Gap of a frustration-free condensate with 3 modes

N bosons with annihilators a, b, c have the Hamiltonian H/N, where H = B₁†B₁ + 2B₂†B₂ + B₃†B₃ + B₄†B₄ + B₅†B₅ and
B₁ = a² − 2ac
B₂ = ab − 2bc
B₃ = ac − 2bc
B₄ = b² − bc
B₅ = b² − c²
Bound the least nonzero level Δ as N → ∞.

All bounds are rounded outwards (lower ones down, upper ones up). The percentage width comes from the printed bounds.

H is a sum of positive terms hᵢⱼ, one for each pair of particles. On monomials in the creation operators it acts by differentiation, and is an integer matrix. Two particles: H = [[2,0,−2,0,0,0], [0,2,0,0,−4,0], [−4,0,5,0,−2,0], [0,0,0,4,−1,−2], [0,−4,−2,−2,13,0], [0,0,0,−2,0,2]] on a²,ab,ac,b²,bc,c². So a pair term has norm at most 14.866.

Upper bounds. A condensate φ on which every B vanishes has zero energy. Move one boson to an eigenvector of the weighted sum of ∇B∇Bᵀ/|φ|². That state is an eigenstate of H/N up to an error of order 1/√N, so each nonzero eigenvalue x is at least Δ. For example, by amplitudes a:b:c,
2:1:1 has [[7,−2,−12], [−2,9,−5], [−12,−5,29]]/6, x(6x² − 45x + 59) = 0, so Δ ≤ (45 − √609)/12 ≤ 1.6936.

Lower bounds. H² sums products of pair terms that coincide (≥ 0), share one particle (T) or are disjoint (R ≥ 0). If T + tR ≥ κH for n particles and some fixed t, averaging over the n-subsets of N particles gives T + tR(n − 3)/(N − 3) ≥ κH(N − 2)/(n − 2). For large N the left side is at most H², so Δ ≥ κ/(n − 2). For n = 3, κ is the least generalized eigenvalue away from the zero mode. On the class of connected states on which H acts:
a³,a²b,a²c,ab²,abc,ac²,b³,b²c,bc²,c³: H = [[6,0,−4,0,0,0,0,0,0,0], [0,6,0,0,−6,0,0,0,0,0], [−12,0,12,0,−2,−4,0,0,0,0], [0,0,0,8,−1,−2,0,−8,0,0], [0,−12,−4,−2,20,0,0,−4,−8,0], [0,0,−4,−2,0,12,0,0,−4,0], [0,0,0,0,0,0,12,−2,−2,0], [0,0,0,−8,−2,0,−6,30,−2,−6], [0,0,0,0,−4,−4,−6,−2,28,0], [0,0,0,0,0,0,0,−2,0,6]], T = [[48,0,−44,0,4,16,0,0,0,0], [0,56,8,4,−82,0,0,16,48,0], [−132,8,130,8,−28,−68,0,8,24,0], [0,4,8,72,−3,−28,24,−180,32,48], [24,−164,−56,−6,274,32,60,−104,−256,24], [48,0,−68,−28,16,98,24,20,−88,0], [0,0,0,8,10,8,102,−46,−64,12], [0,16,8,−180,−52,20,−138,596,−58,−180], [0,48,24,32,−128,−88,−192,−58,458,0], [0,0,0,16,4,0,12,−60,0,24]], κ = −0.6334
That proves nothing.

Lower bounds on Δ as n grows. Knabe's version uses only the n-particle gap ε and the pair term's norm, and the other columns are κ/(n − 2):
n | largest matrix | gap ε of H ≥ | Knabe (ε − 14.866)/(n − 2) | t = 0 | t = 1 | t = 100 | seconds
3 | 10 | 1.955 | none | fails (≈ −0.63) | fails (≈ −0.63) | fails (≈ −0.63) | 0.02
4 | 15 | 3.418 | none | 0.0714 | 0.319 | 1.597 | 0.02
5 | 21 | 5.021 | none | 0.299 | 0.622 | 1.650 | 0.02
7 | 36 | 8.399 | none | 0.520 | 0.935 | 1.673 | 0.03
10 | 66 | 13.53 | none | 0.674 | 1.17 | 1.682 | 0.04
15 | 136 | 22.05 | 0.552 | 0.793 | 1.35 | 1.6870 | 0.1
25 | 351 | 39.03 | 1.05 | 0.889 | 1.49 | 1.6900 | 0.8

So 1.6900 ≤ Δ ≤ 1.6936, a width of 0.21% of the upper bound. A worst state (uncertified) at n = 25, t = 100 has mean composition 65:19:16%, against 67:17:17% (100% in all before rounding) for the best condensate above.